Raising a lower bound a few pairs of Majorana operators at a time: 4 electrons in 4 orbitals of hydrazoic acid with its N2–N3 bond stretched to 2.55 Å

Hydrazoic acid (HN₃, SMILES N=[N+]=[N-], with its heavy atoms numbered from the left), with its N2–N3 bond stretched from 1.12 to 2.55 Å. Bond lengths in Å: N1–N2 1.19. We keep 4 electrons in 4 localized RHF/def2-SVP orbitals, and freeze the other 18. Filled in the mean field: 1 = sp(N2), 2 = π(N2–N3). Empty: 3 = π*(N1–N2–N3), 4 = p(N3).

Let a_p and b_p remove an up and a down electron from orbital p, and E_pq = a_p†a_q + b_p†b_q. Then H = Σ h_pq E_pq + ½ Σ (pq|rs) (E_pq E_rs − δ_qr E_ps) is defined by these rounded integrals, with h_pq = h_qp and (pq|rs) = (qp|rs) = (rs|pq). Any others are set to zero. That can drop small repulsion integrals, apart from their mean field, which we add to h. With that and the rounding, this H is only a model of the active space. Energies are in millihartree.
h11 = −2327, h22 = −1501, h33 = −1482, h44 = −1181, h12 = −31, h13 = 16, h14 = −46, h23 = 313, h34 = −6
(11|11) = 772, (11|22) = 407, (11|33) = 461, (11|44) = 250, (22|22) = 416, (22|33) = 411, (22|44) = 427, (33|33) = 444, (33|44) = 373, (44|44) = 731
(12|12) = 45, (13|13) = 55, (14|14) = 7, (23|23) = 196, (24|24) = 19, (34|34) = 15
(11|14) = 46, (11|23) = −190, (22|12) = 5, (22|13) = −8, (22|23) = 17, (33|12) = 5, (33|13) = −8, (33|14) = 13, (33|23) = −42, (44|13) = −7, (44|14) = −27, (44|23) = 189
(12|13) = −49, (12|34) = −6, (13|34) = 5, (14|23) = −28, (24|34) = 16

Number the spin orbitals so that c_p = a_p and c_(p+4) = b_p. Take the Majorana operators x_j = c_j† + c_j and w_j = c_j† − c_j, the second without its usual factor of i, to keep everything real. They all anticommute, and x_j† = x_j, w_j† = −w_j, x_j² = 1 and w_j² = −1. The occupation of spin orbital j is (1 − x_j w_j)/2. Then H is the average of this sum and its image under the exchange of up and down, j ↔ j + 4:
−3739.75 + 876.5 x1w1 + 23.5 x1w2 + 3 x1w3 + 26 x1w4 − 23.5 w1x2 − 3 w1x3 − 26 w1x4 + 178 x2w2 − 316 x2w3 + 316 w2x3 + 148 x3w3 + 6 x3w4 − 6 w3x4 − 214 x4w4 + 181 x1w1x2w2 − 70.5 x1w1x2w3 + 70.5 x1w1w2x3 + 203 x1w1x3w3 + 121.5 x1w1x4w4 + 193 x1w1x5w5 + 23 x1w4x5w5 − 23 w1x4x5w5 + 203.5 x1w1x6w6 − 95 x1w1x6w7 + 95 x1w1w6x7 + 230.5 x1w1x7w7 + 125 x1w1x8w8 − 4 x1x2w2w3 − 14 x1x2w3w4 + 2.5 x1w2x3w3 + 11 x1w2x3w4 + 3 x1w2w3x4 + 11.25 x1w2x5w6 − 24.5 x1w3x5w6 − 22.5 x1w2w5x6 + 24.5 w1x3x5w6 + 2.5 x1w2x6w6 + 2.5 x1w2x7w7 − 3 x1w2x7w8 + 3 x1w2w7x8 + 4 x1x3w3w4 − 3.5 x1w3x4w4 + 13.75 x1w3x5w7 + 24.5 x1w3w5x6 − 27.5 x1w3w5x7 − 4 x1w3x6w6 − 4 x1w3x7w7 + 2.5 x1w3x7w8 − 2.5 x1w3w7x8 − 3.5 x1w3x8w8 + 1.75 x1w4x5w8 − 3.5 x1w4w5x8 − 14 x1w4x6w7 + 14 x1w4w6x7 + 6.5 x1w4x7w7 − 13.5 x1w4x8w8 + 4 w1x2w2x3 − 2.5 w1x2x3w3 + 3 w1x2x3w4 + 11 w1x2w3x4 + 11.25 w1x2w5x6 − 24.5 w1x3w5x6 − 2.5 w1x2x6w6 − 2.5 w1x2x7w7 + 3 w1x2x7w8 − 3 w1x2w7x8 − 14 w1w2x3x4 − 4 w1x3w3x4 + 3.5 w1x3x4w4 + 13.75 w1x3w5x7 + 4 w1x3x6w6 + 4 w1x3x7w7 − 2.5 w1x3x7w8 + 2.5 w1x3w7x8 + 3.5 w1x3x8w8 + 1.75 w1x4w5x8 + 14 w1x4x6w7 − 14 w1x4w6x7 − 6.5 w1x4x7w7 + 13.5 w1x4x8w8 + 107.5 x2w2x3w3 + 204 x2w2x4w4 + 104 x2w2x6w6 + 8.5 x2w3x6w6 − 8.5 w2x3x6w6 + 205.5 x2w2x7w7 + 213.5 x2w2x8w8 + 86.5 x2w3x4w4 + 49 x2w3x6w7 − 98 x2w3w6x7 − 21 x2w3x7w7 + 94.5 x2w3x8w8 + 4.75 x2w4x6w8 − 9.5 x2w4w6x8 + 8 x2w4x7w8 − 8 x2w4w7x8 − 86.5 w2x3x4w4 + 49 w2x3w6x7 + 21 w2x3x7w7 − 94.5 w2x3x8w8 + 4.75 w2x4w6x8 − 8 w2x4x7w8 + 8 w2x4w7x8 + 179 x3w3x4w4 + 111 x3w3x7w7 + 186.5 x3w3x8w8 + 3.75 x3w4x7w8 − 7.5 x3w4w7x8 + 3.75 w3x4w7x8 + 182.75 x4w4x8w8

E₀ is the lowest energy of this finite-basis H for N↑ = 2 up and N↓ = 2 down electrons. ⟨H⟩ is linear in the moments, the expectation values of products of Majorana operators. As H is real, we can take the state to be real. Then products that are minus their own adjoint have moment zero, and so do those that change N↑ by an odd number. We also average the state over the exchange, so that images have the same moment. Minimizing ⟨H⟩ over all values of the moments that meet a chosen set of necessary conditions is a semidefinite program, and gives a lower bound (the moment or sum-of-squares hierarchy, or bootstrap).

The conditions that we impose are:
- Box bounds: every moment is within ±1.
- The square O†O has ⟨O†O⟩ ≥ 0 for every real combination O of the operators in a chosen basis, so that their moment matrix ⟨A†B⟩ is positive semidefinite. The basis can hold 1 and any product of two Majorana operators. The matrix has two blocks: mixed, for those that change N↑ by one, and same-spin, for the others. A moment enters the program when it first appears in H or in a condition, so a larger basis can bring new unknowns. So we test a candidate on the known part of its matrix, leaving out the operators whose products with it are new moments.
- Sum rules: ⟨(2N↑ − 4)P⟩ = ⟨(2N↓ − 4)P⟩ = 0 for every operator P that the basis can hold, where 2N↑ = 4 − x1w1 − x2w2 − x3w3 − x4w4 and 2N↓ = 4 − x5w5 − x6w6 − x7w7 − x8w8.

This H is small enough to diagonalize, so we do that first. To make a trial state, we take the main kets of the exact lowest state, and optimize and round their amplitudes. This trial state, which we don't normalize, gives an upper bound. Its kets give the occupations of the spin orbitals, whose creators stand in that order.
ψ = 50|11001100⟩ − 27|10101010⟩ − 4|10101100⟩ + 4|10011100⟩ − 4|11001010⟩ − 4|10011010⟩ + 4|11001001⟩ − 4|10101001⟩ + 2|01011100⟩ − 2|01011010⟩ + 2|11000101⟩ − 2|10100101⟩ − |00111100⟩ − |01101010⟩ − |10100110⟩ − |01100110⟩ − |11000011⟩
Its energy is U ≈ −5040.851, and its correlation energy, counted from its first ket, is 111. By the gap we mean U minus the lower bound, and by a gain or loss a rise or fall of the lower bound. We also use E₀ to judge our progress and decide when to stop.

We start with these operators in the basis:
Block same-spin: all but x5x6, x5w6, x5x7, x5w7, x5x8, x5w8, w5x6, w5w6, w5x7, w5w7, w5x8, w5w8, x6x7, x6w7, x6x8, x6w8, w6x7, w6w7, w6x8, w6w8, x7x8, x7w8, w7x8 and w7w8
The bound is then −5591.

At each step we look for single operators or small groups that would rule out the current minimizer, and shortlist them, mainly by cheap estimates that use ψ. We try each candidate by solving again, and keep the one that raises the bound most per operator. Those that we show or work through are picked afterwards: the winner, and a sample that favours large gains and violations. Choices are made before rounding, and ties or very near ties are broken arbitrarily. Gains, losses and computed bounds follow from the rounded gaps, so a very small gain or loss shows as zero. Moments, matrix entries, weights and other diagnostics are each rounded from unrounded values, so they can disagree in the last digits, or show as zero when small. Numbers are computed in floating point unless they are called proved. Proved bounds are rounded outwards, and the windows between them come from the printed numbers, as do percentages. By the minimizer we mean the optimal moments, taken near their analytic centre if they aren't unique.

In tables, O combines the new operators, and perhaps some already in the basis, so that its square has a negative average at the minimizer.

Steps 1 to 7, showing only what we keep:
step | gap | add | O | ⟨O†O⟩ | in ψ | gain
1 | 550 | x6w7 | x6w7 + 0.7 x2w3 − 0.7 w2x3 − 0.8 | −2.0 | 1.1 | 167
2 | 383 | w5x7 | w5x7 − 0.7 x1w3 − 0.7 w1x2 − 0.6 x3w4 | −2.1 | 2.1 | 83
3 | 300 | w6x7 | w6x7 + 0.6 w2x3 + 0.5 x1w4 − 0.5 w1x4 | −1.2 | 1.3 | 73
4 | 227.4 | x5w6 | x5w6 − 0.7 w1x2 + 0.6 x1w2 − 0.6 x3w4 | −2.0 | 1.8 | 61.8
5 | 165.6 | w5x6 | w5x6 + 0.7 x3w4 + 0.6 w1x2 − 0.6 w3x4 | −1.9 | 1.7 | 42.6
6 | 123.0 | x5w7 | x5w7 + 0.6 x1w3 + 0.6 x3w4 − 0.6 w3x4 | −1.7 | 1.6 | 18.7
7 | 104.3 | x6w8, w7x8 | x3w4 − w3x4 + x6w8 − w7x8 | −4.7 | 2.8 | 34.8

The dual solution is a certificate: it writes ⟨H⟩ as the bound plus nonnegative terms, such as weighted squares. A term's slack is its value in ψ, so the slacks add up to the gap and show where the bound, or ψ, falls short. In a tight certificate, an operator's square can therefore have a large weight only if the operator nearly annihilates ψ. A certificate's split into squares isn't unique, so squares that we quote in different places can come from different splits.

Step 8. The gap is 69.5. We try 21 candidates, and show 7.
Terms with most slack, taking at most one from each block: the square of x4w4 + 0.99 x8w8 + 0.36 x2w2 − 1.53 + … with weight 82 has 15; 8.0(1 − ⟨w2x4x7w8⟩) has 8; 4.8(1 + ⟨w2x4w6x8⟩) has 5.
The off-diagonal moments that lower the minimizer's energy most, relative to ψ, are ⟨x2w3⟩ = 0.15 (0.07 in ψ; coefficient −316 in ⟨H⟩, counting every term with this moment), ⟨w2x3⟩ = −0.15 (−0.07 in ψ; coefficient 316 in ⟨H⟩), ⟨w2x4x7w8⟩ = 1 (0.01 in ψ; coefficient −8 in ⟨H⟩) and ⟨x2w4w6x8⟩ = 0.72 (−0.01 in ψ; coefficient −9.5 in ⟨H⟩).
add | O | ⟨O†O⟩ | in ψ | gain
w6x8 | w6x8 + 0.7 w2x4 − 0.7 x3w4 | −0.94 | 1.9 | 9.3
x7x8 | w7x8 − 0.7 x3w4 + 0.6 w3x4 − 0.5 x7x8 | −0.12 | 1.2 | 0.2
x7w8 | x7w8 − 0.7 w2x4 + 0.7 x3w4 | −0.94 | 1.9 | 11.6
w7w8 | w7x8 − 0.7 x3w4 + 0.6 w3x4 − 0.6 w7w8 | −0.19 | 0.63 | 0.0
x1w5, w1w5, w4x8 | x1w5 + 0.7 w1w5 + 0.7 w4x8 | −0.75 | 0.60 | 2.4
x1x8, w1x8, w4w5 | x1x8 + 0.7 w1x8 + 0.7 w4w5 | −0.75 | 0.60 | 2.4
x1x8, w4x5, w4w5 | w4w5 + 0.7 x1x8 + 0.7 w4x5 | −0.75 | 0.60 | 2.4
We keep x7w8.

If a square averages to −v at the minimizer, forcing it up to zero should raise the bound by about kv²/2, where k is its stiffness. A new operator often gains more than that, since it allows other squares too. One extra solve gives the stiffness of every square: 1/k = gᵀ(∇²Φ)⁻¹g, where g is the gradient of that average with respect to the independent moments, and Φ = −μ Σ log det is the interior-point solver's barrier, summed over the blocks and scalar inequalities, at the central path's point with μ = gap/200. These estimates can be a poor guide, so we leave them out at steps where box bounds account for much of the gap.

Step 9. The gap is 57.9. We try 21 candidates, and show 7.
(a) The minimizer has ⟨x1w4w5x8⟩ = 1 (0.00 in ψ; coefficient −3.5 in ⟨H⟩) and ⟨x1w1⟩ = −0.95. For O = x1w4 + 0.7 w1w4 − 0.7 w5x8,
⟨O†O⟩ = 1.98 + 1.4⟨x1w1⟩ − 1.4⟨x1w4w5x8⟩ = 1.98 − 1.33 − 1.40 = −0.75, against 0.60 in ψ.
Adding w5x8 would bring in the new moment ⟨w1x4w6x8⟩, and give the enlarged matrix the lowest eigenvalue −0.68, whose eigenvector's square has stiffness 32, which suggests a gain of 7.4. It gains 5.1.
(b) For O = w1x4 + 0.7 x1x4 − 0.7 x5w8,
⟨O†O⟩ = 1.98 + 1.4⟨x1w1⟩ − 1.4⟨x1w4w5x8⟩ = 1.98 − 1.33 − 1.40 = −0.75, against 0.60 in ψ.
Adding x5w8 would bring in the new moment ⟨x1w4w6x8⟩, and give eigenvalue −0.69 and stiffness 32, so we expect 7.6. It gains 5.0.
Gains from other candidates: x6x8 and w6w8 → 0.3; w6x8 → 4.1; x1x8, w1x8 and w4w5 → 2.4; x1w8, w1w8 and x4x5 → 2.4; w1x5, w1w5 and x4w8 → 2.4.
We keep w5x8.

Step 10. The gap is 52.8. We try 21 candidates, and show 7.
The minimizer has ⟨w2x4w6x8⟩ = −1 (0.01 in ψ; coefficient 4.75 in ⟨H⟩), ⟨w2x4x7w8⟩ = 0.40 (0.01 in ψ; coefficient −8 in ⟨H⟩), ⟨w2x3x4w4⟩ = −0.14 and ⟨x3w4x7w8⟩ = −0.30. For O = w2x4 + w6x8 − 0.5 x3w4 − 0.5 x7w8,
⟨O†O⟩ = 2.5 + 2⟨w2x4w6x8⟩ + 2⟨w2x3x4w4⟩ − 2⟨w2x4x7w8⟩ + 0.5⟨x3w4x7w8⟩ = 2.50 − 2.00 − 0.28 − 0.80 − 0.15 = −0.73, against 2.4 in ψ.
Adding w6x8 would bring in the new moment ⟨x1w4w6x8⟩, and give eigenvalue −0.46 and stiffness 42, so we expect 4.4. It gains 4.0.
Other candidates:
add | lowest eigenvector of the enlarged matrix | eigenvalue −v | eigenvector's square in ψ | k | kv²/2 | gain
x5w8 | 0.7 x1w4 + 0.5 x5w8 + 0.4 w1w4 + 0.1 w5x8 + … | −0.44 | 0.22 | 21 | 2.0 | 1.6
x6x8, w6w8 | 0.6 x6w8 − 0.4 x6x8 + 0.3 x2w4 − 0.3 w3x4 + … | −0.034 | 0.47 | 620 | 0.4 | 0.4
x1x5, x1w5, w4w8 | 0.7 x1x5 + 0.5 w4w8 + 0.5 x1w5 | −0.38 | 0.32 | 26 | 1.9 | 1.2
x1x5, w1x5, w4w8 | 0.7 x1x5 + 0.5 w4w8 + 0.5 w1x5 | −0.38 | 0.32 | 26 | 1.9 | 1.2
x1w8, w1w8, w4x5 | 0.7 x1w8 + 0.5 w4x5 + 0.5 w1w8 | −0.38 | 0.32 | 26 | 1.9 | 1.2
x1w8, w4x5, w4w5 | 0.7 w4x5 + 0.5 x1w8 + 0.5 w4w5 | −0.38 | 0.32 | 26 | 1.9 | 1.2
We keep w6x8.

Step 11. The gap is 48.8. We try 19 candidates, and show 5.
Terms with most slack: the square of x4w4 + 0.96 x8w8 + 0.36 x2w2 − 1.47 + … with weight 83 has 16.
Off the diagonal, the energy is lowered most by ⟨x2w3⟩ = 0.16 (0.07 in ψ; coefficient −316 in ⟨H⟩), ⟨w2x3⟩ = −0.16 (−0.07 in ψ; coefficient 316 in ⟨H⟩) and ⟨x2w4w6x8⟩ = 0.67 (−0.01 in ψ; coefficient −9.5 in ⟨H⟩).
Gains from some candidates: x5w8 → 1.6; x1x5, x1w5 and w4w8 → 1.3; x1x5, w1x5 and w4w8 → 1.3; x1x8, x1w8 and w4x5 → 0.4; x1w8, w1w8 and w4x5 → 1.3.
A larger group can help where its members can't. So when progress is slow, we may also add many of a block's operators at once, and repeatedly drop those that the certificate needs least. Of the groups along the way that are small enough for one step (never over 14) and keep over 15% of the gain that the pruning starts with, we take the one that gains most per operator. Blocks that lack fewer than four operators are left out. A dash means that the operators added gain too little to be worth pruning, or that pruning left no such group. In block mixed the pruning starts from only 40 of the missing operators.
block | missing operators | gain from all | group left by pruning | its gain | per operator
same-spin | 13 | 1.6 | – | – | –
mixed | 64 | 46.4 | x2x8, x2w8, w2x6, w2w6, w2x7, w2w7, w2x8, w2w8, x3x6, x3w6, x3x7, x3w7 | 4.9 | 0.41
We keep x5w8.

Step 12. The gap is 47.2.
We find no single operator or small group that rules out the minimizer.
We again add many operators at once and prune them. In block mixed the pruning starts from only 40 of the missing operators.
block | missing operators | gain from all | group left by pruning | its gain | per operator
same-spin | 12 | 0.0 | – | – | –
mixed | 64 | 44.8 | x2x8, x2w8, w2x6, w2w6, w2x7, w2w7, w2x8, w2w8, x3x6, x3w6, x3x7, x3w7 | 5.1 | 0.43
We keep x2x8, x2w8, w2x6, w2w6, w2x7, w2w7, w2x8, w2w8, x3x6, x3w6, x3x7 and x3w7.

Step 13. The gap is 42.1. We try 48 candidates, and show 5.
Gains from some candidates: x6x7 → 0.0; x2x6, w3x7 and w3w7 → 2.0; x3x8 → 0.1; w3x7 and w3w7 → 0.9; w3w7 → 0.6.
We again add many operators at once and prune them. In block mixed the pruning starts from only 40 of the missing operators.
block | missing operators | gain from all | group left by pruning | its gain | per operator
same-spin | 12 | 0.0 | – | – | –
mixed | 52 | 39.7 | x4x8, x4w8, w4x8, w4w8 | 11.3 | 2.8
We keep x4x8, x4w8, w4x8 and w4w8.

Step 14. The gap is 30.8. We try 29 candidates, and show 11.
Terms with most slack: the square of x8w8 + 0.94 x4w4 − 0.59 w2x3 − 1.58 + … with weight 29 has 10.
The minimizer has ⟨x2w4w6x8⟩ = 0.42 (−0.01 in ψ; coefficient −9.5 in ⟨H⟩), ⟨w2w4x6x8⟩ = −0.37 (0.01 in ψ; coefficient 0 in ⟨H⟩) and ⟨x4w4⟩ = 0.70. For O = x2x4 − x2w4 + w6x8 − w6w8,
⟨O†O⟩ = 4 − 4⟨x4w4⟩ + 2⟨w2w4x6x8⟩ − 2⟨x2w4w6x8⟩ = 4.00 − 2.80 − 0.74 − 0.84 = −0.38, against 0.14 in ψ.
Adding w6w8 would bring in 7 new moments, and give eigenvalue −0.24 and stiffness 51, so we expect 1.5. It gains 2.5.
Gains from other candidates: x6x7 → 0.0; x1x5 → 0.0; x2x6 and x2w6 → 1.3; x2w6 → 0.5; w3x6 → 1.5; w3x6 and w3w6 → 3.0; w3w6 → 1.9; w3x7 → 0.7; w3x7 and w3w7 → 2.6; w3w7 → 0.8.
We keep w6w8. To see why w6w8 and w6x8 go together, note that w6w8|11001100⟩ = w6x8|11001100⟩. So this ket of ψ is annihilated by w6w8 − w6x8. Its square averages to 0.049 in ψ, against 1.0 for w6w8 alone. The new certificate has w6w8 in the square of w6x8 − 0.85 x2w4 − 0.77 w6w8 + 0.76 w3x4 + …, with weight 3.4.

Step 15. The gap is 28.25. We try 29 candidates, and show 9.
The minimizer has ⟨x3w3x7w7⟩ = −0.37 (0.96 in ψ), ⟨x3w3⟩ = 0.534 and ⟨x2w3w6x7⟩ = 0.50. For O = x3w7 − 0.8 x3x7 − 0.8 w3w7 + 0.5 w2x6,
⟨O†O⟩ = 2.53 − 3.2⟨x3w3⟩ − ⟨x2w3w6x7⟩ + 1.28⟨x3w3x7w7⟩ = 2.530 − 1.709 − 0.500 − 0.474 = −0.153, against 1.2 in ψ.
Adding w3w7 would bring in the new moments ⟨w2w3w6w7⟩, ⟨w2w3w7w8⟩ and ⟨w3w4w7w8⟩, and give eigenvalue −0.084 and stiffness 67, so we expect 0.24. It gains 0.23.
Other candidates:
add | eigenvector | −v | in ψ | k | kv²/2 | gain
x6x8 | 0.5 w6w8 − 0.5 w6x8 − 0.4 x6w8 + 0.4 x6x8 + … | −0.028 | 0.058 | 73 | 0.03 | 0.02
x7x8 | 0.5 x3x4 + 0.4 x7x8 − 0.3 x3w4 − 0.3 w2w4 + … | −0.10 | 0.11 | 17 | 0.09 | 0.13
x2w6 | 0.4 w2x6 + 0.4 w2w6 + 0.4 x2w6 − 0.4 x3w6 + … | −0.12 | 0.45 | 52 | 0.37 | 0.35
x2x7, x2w7 | 0.5 w2w7 + 0.5 x2w7 − 0.5 w2x7 − 0.4 x2x7 + … | −0.42 | 0.78 | 22 | 1.9 | 1.39
w3x6 | 0.5 w3x6 + 0.4 x4w8 − 0.4 x3w6 − 0.4 x3x6 + … | −0.24 | 0.50 | 50 | 1.4 | 1.42
w3x6, w3w6 | 0.5 x3w6 + 0.4 x3x6 − 0.4 w3x6 − 0.4 w3w6 + … | −0.44 | 0.75 | 23 | 2.2 | 1.95
w3w6 | 0.5 w3w6 − 0.5 x3w6 − 0.4 x3x6 + 0.3 w2x6 + … | −0.23 | 0.47 | 42 | 1.1 | 1.37
w3x7 | 0.7 x3x7 − 0.4 x3w7 − 0.4 w3x7 + 0.3 w2w6 + … | −0.14 | 0.34 | 38 | 0.37 | 0.27
We keep w3x6. The new certificate has w3x6 in the square of x3x6 + 0.82 w2w7 − 0.81 w3x6 − 0.79 x4w8 + …, with weight 2.4, and its cross terms with w3x6 supply −3.2 of the coefficient −8 of ⟨x2w4w7x8⟩ in ⟨H⟩.

Step 16. The gap is 26.83. We try 29 candidates, and show 9.
add | eigenvector | −v | in ψ | k | kv²/2 | gain
x6x7 | 0.5 w2x3 − 0.4 x6w7 − 0.3 w2w3 + 0.3 x6x7 + … | −0.093 | 0.14 | 110 | 0.48 | 1.69
w6w7 | 0.5 w6x7 − 0.4 x2w3 − 0.3 w6w7 + 0.3 x2x3 + … | −0.091 | 0.14 | 130 | 0.54 | 1.68
x2x6, x2x7, x2w7 | 0.5 x2w7 + 0.4 w2w7 − 0.4 w2x7 − 0.4 x2x7 + … | −0.26 | 0.22 | 23 | 0.78 | 0.92
x2w6, w3x7, w3w7 | 0.5 x3w7 + 0.5 w3x7 − 0.4 w3w7 − 0.4 x3x7 + … | −0.44 | 0.19 | 16 | 1.5 | 2.34
x2x7 | 0.6 x4x8 − 0.5 x4w8 − 0.3 w4x8 − 0.2 x2x7 + … | −0.012 | 0.16 | 270 | 0.02 | 0.06
x2w7 | 0.4 x3w6 − 0.4 w3x6 + 0.4 w2x7 − 0.3 x2w7 + … | −0.033 | 0.035 | 22 | 0.01 | 0.03
w3w6 | 0.5 x3w6 + 0.4 x3x6 − 0.4 w3w6 − 0.3 w3x6 + … | −0.16 | 0.43 | 42 | 0.54 | 0.53
w3x7 | 0.6 x3x7 − 0.5 x3w7 − 0.5 w3x7 − 0.3 w2x6 + … | −0.11 | 0.23 | 42 | 0.25 | 0.33
w3x7, w3w7 | 0.5 x3w7 + 0.5 w3x7 − 0.5 w3w7 − 0.5 x3x7 + … | −0.37 | 0.52 | 27 | 1.8 | 1.30
We keep x6x7.

Step 17. The gap is 25.14. We try 29 candidates, and show 10.
The minimizer has ⟨x2w4x6w8⟩ = −0.54 (0.01 in ψ; coefficient 4.75 in ⟨H⟩), ⟨x3w4x7w8⟩ = −0.37 (0.01 in ψ; coefficient 3.75 in ⟨H⟩), ⟨x2w3x6w6⟩ = 0.10, ⟨x2x3x6x7⟩ = −0.67, ⟨w2x3x7w7⟩ = −0.36 and ⟨w2w4w7w8⟩ = 0.20. For O = x2x6 + x3x7 + 0.9 w4w8 − 0.5 w2w7,
⟨O†O⟩ = 3.06 + 2⟨x2x3x6x7⟩ + 1.8⟨x2w4x6w8⟩ − ⟨x2w3x6w6⟩ + 1.8⟨x3w4x7w8⟩ + ⟨w2x3x7w7⟩ − 0.9⟨w2w4w7w8⟩ = 3.06 (diagonal) − 3.62 (cross terms) = −0.56, against 1.4 in ψ.
Adding x2x6 would bring in the new moment ⟨x2x4x6x8⟩, and give eigenvalue −0.38 and stiffness 26, so we expect 1.9. It gains 1.68.
Gains from other candidates: x6x8 → 0.06; x7x8 → 0.10; x2w6 → 0.92; x2w6, w3x7 and w3w7 → 2.63; x2w7 → 0.77; x3x8 and x3w8 → 0.04; w3w6 → 0.35; w3x7 → 1.40; x4x6 and w4x6 → 0.02.
We keep x2x6.

Step 18, showing only what we keep:
step | gap | add | O | ⟨O†O⟩ | in ψ | gain
18 | 23.46 | w3x7 | x3x7 − 0.8 w3x7 − 0.7 w2x6 − 0.7 x3w7 + 0.4 x2x6 + 0.3 w2w6 | −0.16 | 0.23 | 1.52

Step 19. The gap is 21.94. We try 49 candidates, and show 6.
Terms with most slack: the square of w1x3 − 0.98 x1w3 + 0.93 x1x3 − 0.92 w1w3 + … with weight 21 has 9; the square of w4w8 − 0.94 x4w8 + 0.79 x3x6 − 0.69 w3x6 + … with weight 5.7 has 3.1.
Gains from some candidates: x7x8 → 0.15; w7w8 → 0.25; x2x7 and x2w7 → 0.23; x2x7, w3w6 and w3w7 → 1.27; w3w6 → 0.29; w3w7 → 0.12.
We again add many operators at once and prune them. In block mixed the pruning starts from only 40 of the missing operators.
block | missing operators | gain from all | group left by pruning | its gain | per operator
same-spin | 10 | 0.36 | – | – | –
mixed | 45 | 20.42 | x3x8, x3w8, w3w7, x4x6, x4w7, w4x6, w4w7 | 6.13 | 0.88
We keep x3x8, x3w8, w3w7, x4x6, x4w7, w4x6 and w4w7.

Step 20, showing only what we keep:
step | gap | add | O | ⟨O†O⟩ | in ψ | gain
20 | 15.81 | x4x7, w4x7 | w2x8 − w2w8 − x3x8 + 0.9 x3w8 − 0.9 x4x7 + 0.8 w4x7 | −0.45 | 0.056 | 1.35

Step 21. The gap is 14.46. We try 49 candidates, and show 7.
Terms with most slack: the square of x1w3 − 0.98 w1x3 + 0.94 w1w3 − 0.92 x1x3 + … with weight 23 has 8.3.
Off the diagonal, the energy is lowered most by ⟨x2w3x8w8⟩ = −0.07 (0.04 in ψ; coefficient 94.5 in ⟨H⟩), ⟨w2x3x8w8⟩ = 0.05 (−0.04 in ψ; coefficient −94.5 in ⟨H⟩) and ⟨x2w3⟩ = 0.084 (0.068 in ψ; coefficient −316 in ⟨H⟩).
Gains from some candidates: x6x8 → 0.19; w6w7 → 0.34; w7w8 → 0.14; x1x5, x1w5 and w1w5 → 1.63; x1w5, w1x5 and w1w5 → 1.68; x2x7, x2w7 and w3w6 → 0.56; w3x8 and w3w8 → 0.61.
We again try pruning whole blocks.
block | missing operators | gain from all | group left by pruning | its gain | per operator
same-spin | 10 | 0.49 | – | – | –
mixed | 36 | 12.94 | x1x5, x1w5, w1x5, w1w5 | 3.71 | 0.93
We keep x1x5, x1w5, w1x5 and w1w5.

At step 20 we also tried adding many operators at once and pruning them, but got no better small group. With 46 operators added, the bound is −5051.60 and the gap is 10.75. We stop here to keep the program small.

Gains from completing one block: same-spin → 5.40; mixed → 9.23.
Putting every allowed operator into the basis would leave a gap of 1.443.

To see which of the first 18 choices still matter, we take each out of the final basis in turn:
operators | gain when added | loss if removed now
x6w7 | 167 | 33.4
w5x7 | 83 | 1.05
w6x7 | 73 | 23.9
x5w6 | 61.8 | 2.93
w5x6 | 42.6 | 3.10
x5w7 | 18.7 | 1.12
x6w8, w7x8 | 34.8 | 0.66
x7w8 | 11.6 | 0.44
w5x8 | 5.1 | 0.05
w6x8 | 4.0 | 0.50
x5w8 | 1.6 | 0.06
x2x8, x2w8, w2x6, w2w6, w2x7, w2w7, w2x8, w2w8, x3x6, x3w6, x3x7, x3w7 | 5.1 | 18.29
x4x8, x4w8, w4x8, w4w8 | 11.3 | 20.1
w6w8 | 2.5 | 0.43
w3x6 | 1.42 | 1.48
x6x7 | 1.69 | 3.35
x2x6 | 1.68 | 2.17
w3x7 | 1.52 | 2.37

A cheaper search takes the candidate with the highest score per operator at each step, without trying the others. Let −v be the lowest eigenvalue that the candidate's block would have at the minimizer, and s the average in ψ of that eigenvector's square. From the same start, each score picks up to 24 operators, and stops sooner if it finds no candidate that fits. These are its picks, and the gap after each:
By the violation v: x7w8 → 520; w7x8 → 494; x6w7 → 332; w5x6 → 262.1; x5w7 → 197.3; w6x7 → 122.2; x6w8 → 107.9; x5w6 → 71.5; w5x8 → 66.4; w5x7 → 52.8; w6x8 → 48.8; x5w8 → 47.2.
By the relative violation v/(v + s): x6w7 → 383; w6x7 → 314; x7w8 → 288.1; w7x8 → 260.4; x5w7 → 178.7; w5x7 → 126.1; x5w6 → 88.4; w5x6 → 72.5; x5w8 → 67.4; w5x8 → 65.8; x6w8 → 51.2; w6x8 → 47.2.
By their product v²/(v + s): x7w8 → 520; w7x8 → 494; x6w7 → 332; w5x7 → 254.1; w6x7 → 178.7; x5w6 and w5x6 → 86.1; w6x8 → 71.5; x5w8 → 66.4; x5w7 → 52.8; w5x8 → 51.2; x6w8 → 47.2.
The search above, which also added many operators at once and pruned them, left 42.1 after 24 operators.

The sum-of-squares certificate for the conditions that we chose, rounded to rational numbers and verified in exact arithmetic, proves E₀ ≥ −5051.61. These are some of its main squares:
weight | operator | slack
95 | x8w8 + 0.87 x4w4 + 0.59 x6w6 − 1.65 + … | 3.9
26 | x1w3 + 0.96 w1w3 − 0.85 w1x3 − 0.82 x1x3 + … | 3.9
23 | w1x5 + 0.72 x1x5 + 0.71 w1w5 + 0.42 x1w5 + … | 0.3
14 | x1w5 + 0.52 x1x5 + 0.47 w4w8 + 0.46 w1w5 + … | 0.4
11 | w2x4 − 0.99 w2w4 − 0.9 x2x4 + 0.9 x2w4 + … | 0.2
11 | x4x8 − x4w8 − 0.85 w4x8 + 0.84 w4w8 + … | 0.2
Note that x8w8|11001100⟩ = |11001100⟩. So this ket of ψ is annihilated by x8w8 − 1. Its square averages to 0.049 in ψ, against 1.0 for x8w8 alone.
Note that x1w3|11001100⟩ = −w1w3|11001100⟩. So this ket of ψ is annihilated by x1w3 + w1w3. Its square averages to 0.013 in ψ, against 1.0 for x1w3 alone.
Note that w1x5|11001100⟩ = −x1x5|11001100⟩. So this ket of ψ is annihilated by w1x5 + x1x5. Its square averages to 0.013 in ψ, against 1.0 for w1x5 alone.

With the trial state, we have proved −5051.61 ≤ E₀ ≤ −5040.85, a window of 10.76, or 10% of ψ's correlation energy. Our earlier diagonalization gave E₀ ≈ −5041.31, so the lower bound is off by 10.30 and the upper by 0.46.